The vertical singlet–triplet gap of HSeSeH, by partitioning

HSeSeH is a chain H–Se–Se–H with dihedral angle τ (0° is cis), with its middle bond along z. It has Se–H = 1.48 Å, Se–Se = 2.36 Å, ∠HSeSe = 97° and τ = 90°. Ĥ is the Coulomb Hamiltonian of 12 electrons (58 more are frozen) in 9 orbitals: 15b² 16a² 16b² 17a² 17b² 18a² of Hartree–Fock (RHF) in cc-pVDZ, and the 3 virtual combinations closest to the STO-3G space. Its rounded integrals define a finite-basis problem, not the continuum one. Energies are in mEh, with totals counted from E(RHF) = −4800.795 Eh. The Fock levels are 15b −849 (82% on Se), 16a −547 (64% on Se), 16b −514 (72% on Se), 17a −435 (100% on Se), 17b −361 (96% on Se), 18a −359 (96% on Se), 18b 140 (100% on Se), 19a 324 (51% on H) and 19b 329 (51% on H). Percentages are uncertified weights of orbitals on sets of like atoms and, below, of vectors in excitations i → a of the RHF determinant (only the largest are listed). The active orbitals are then relaxed to minimize the mean energy of the two states below (CASSCF), and keep their names.

Bound G = E(triplet) − E(singlet) between the lowest states of each spin in these orbitals (labels in C₂), from growing sets of perturbatively selected configurations. Bounds are rounded outwards. Widths are taken from the printed bounds; other table entries, intermediate steps and diagnostics use unrounded values.

As an exception, the bounds on G come from the printed bounds on the two energies. The Ritz bound U is rounded up.

Each set starts from the heaviest configuration in its spin's lowest state, as found by an untimed diagonalization. The kept configurations give a Ritz bound U, with residual r. Replacing Ĥ's block among the others by anything smaller gives a lower bound, as a small Schur complement. Two choices are a flat floor q, and a scaled diagonal U + κ(D − U), with D each configuration's mean energy. The best q and κ are found from that whole block, and proved by Cholesky factorizations. For small r, the scaled bound is usually about U − e₂/κ, where e₂ = Σr²/(D − U) is the second-order correction.

The singlet (1280 ¹A states) starts from RHF's occupations. Its largest second-order terms are 9.09 (17a² → 18b²), 8.18 (16a 16b → 19a 19b) and 2.76 (16a² → 19a²). With a residual norm of 223.78 and q = 112, the flat bound is 57.00 − √(55.00² + 223.78²) ≈ −173.5.
kept | ms | U | ‖r‖ | q | flat bound | e₂ | κ | scaled bound | state that limits κ
1 | 1300 | 2.1 | 224 | 112 | −173.5 | 50.2 | 0.39 | −98.0 | 73% 17b → 18b
6 | 1300 | −17.0 | 195 | 117 | −178.3 | 32.7 | 0.44 | −87.5 | 68% 17b → 18b
25 | 1400 | −37.3 | 120 | 129 | −109.3 | 11.6 | 0.51 | −60.2 | 73% 17b → 18b
86 | 1300 | −47.7 | 52.1 | 386 | −55.3 | 1.62 | 0.60 | −50.8 | 14% 17b 18a → 19a 19b
237 | 1300 | −49.07 | 27.9 | 486 | −50.69 | 0.399 | 0.63 | −49.75 | 7.0% 16b 17b 18a → 18b 19a 19b
576 | 2200 | −49.441 | 10.9 | 830 | −49.585 | 0.0553 | 0.70 | −49.526 | 15% 16a² 17b 18a → 18b² 19a 19b
With 237 kept, the scaled bound is 0.25 under the uncertified −49.498, and the flat one 1.2. Plain U − e₂ is no bound: with 1 kept it gives −48.1, above that −49.498.

The triplet (1716 ³B states) starts from 18a → 18b. Its largest second-order terms are 9.01 (16a 16b 18a → 18b 19a 19b), 8.79 (17a 17b → 18b²) and 2.77 (16a² 18a → 18b 19a²). With a residual norm of 214.93 and q = 144, the flat bound is 142.29 − √(1.71² + 214.93²) ≈ −72.7.
kept | ms | U | ‖r‖ | q | flat bound | e₂ | κ | scaled bound | state that limits κ
1 | 3500 | 140.6 | 215 | 144 | −72.7 | 56.3 | 0.04 | −54.9 | 93% 17a → 18b
11 | 3500 | 124.8 | 197 | 146 | −92.7 | 40.5 | 0.16 | −20.0 | 91% 17a → 18b
36 | 3600 | 104.2 | 137 | 151 | −24.2 | 16.9 | 0.30 | 53.6 | 90% 17a → 18b
107 | 3000 | 93.8 | 95.0 | 399 | 61.9 | 6.82 | 0.56 | 81.0 | 13% 17b 18a → 19a²
304 | 2900 | 87.7 | 41.2 | 495 | 78.4 | 1.00 | 0.59 | 85.7 | 28% 17b 18a → 19b²
774 | 5400 | 86.72 | 16.5 | 510 | 85.99 | 0.144 | 0.67 | 86.48 | 25% 17b² → 19a 19b
With 304 kept, the scaled bound is 0.86 under the uncertified 86.563, and the flat one 8.2. Plain U − e₂ is no bound: with 36 kept it gives 87.3, above that 86.563. Ignoring the signs outside the kept 304, as Gershgorin's discs do, would cut κ from 0.59 to −0.57.

Factorizations show that no other symmetry of either spin in this space falls below its bound. Row by row, with the better lower bound, G lies in [−57.0, 238.6], [−3.0, 212.3], [90.9, 164.4], [128.7, 144.6], [134.77, 137.45] and [135.921, 136.246]. The last is [3.6985, 3.7075] eV, with a width of 0.24% of the uncertified |G| = 136.1 mEh. In this space the singlet is lower, as row 3 is the first to show.

Varying Se–Se, with new orbitals and about 45% kept:
Se–Se | singlet | energy | triplet | energy | G
2.10 Å | ¹A, 95% RHF's occupations | [−22.98, −22.85] | ³B, 93% 18a → 18b | [169.93, 170.30] | [192.78, 193.28]
2.36 Å | ¹A, 94% RHF's occupations | [−49.526, −49.441] | ³B, 92% 18a → 18b | [86.48, 86.72] | [135.921, 136.246]
2.80 Å | ¹A, 89% RHF's occupations | [−32.008, −31.965] | ³B, 84% 18a → 18b | [33.015, 33.102] | [64.980, 65.110]
3.20 Å | ¹A, 81% RHF's occupations | [−9.774, −9.753] | ³B, 61% 17a → 18b | [18.841, 18.918] | [28.594, 28.692]
3.80 Å | ¹A, 66% RHF's occupations | [7.324, 7.333] | ³B, 53% 17a → 18b | [13.732, 13.806] | [6.399, 6.482]

So G falls at each step from 2.10 Å to 3.80 Å.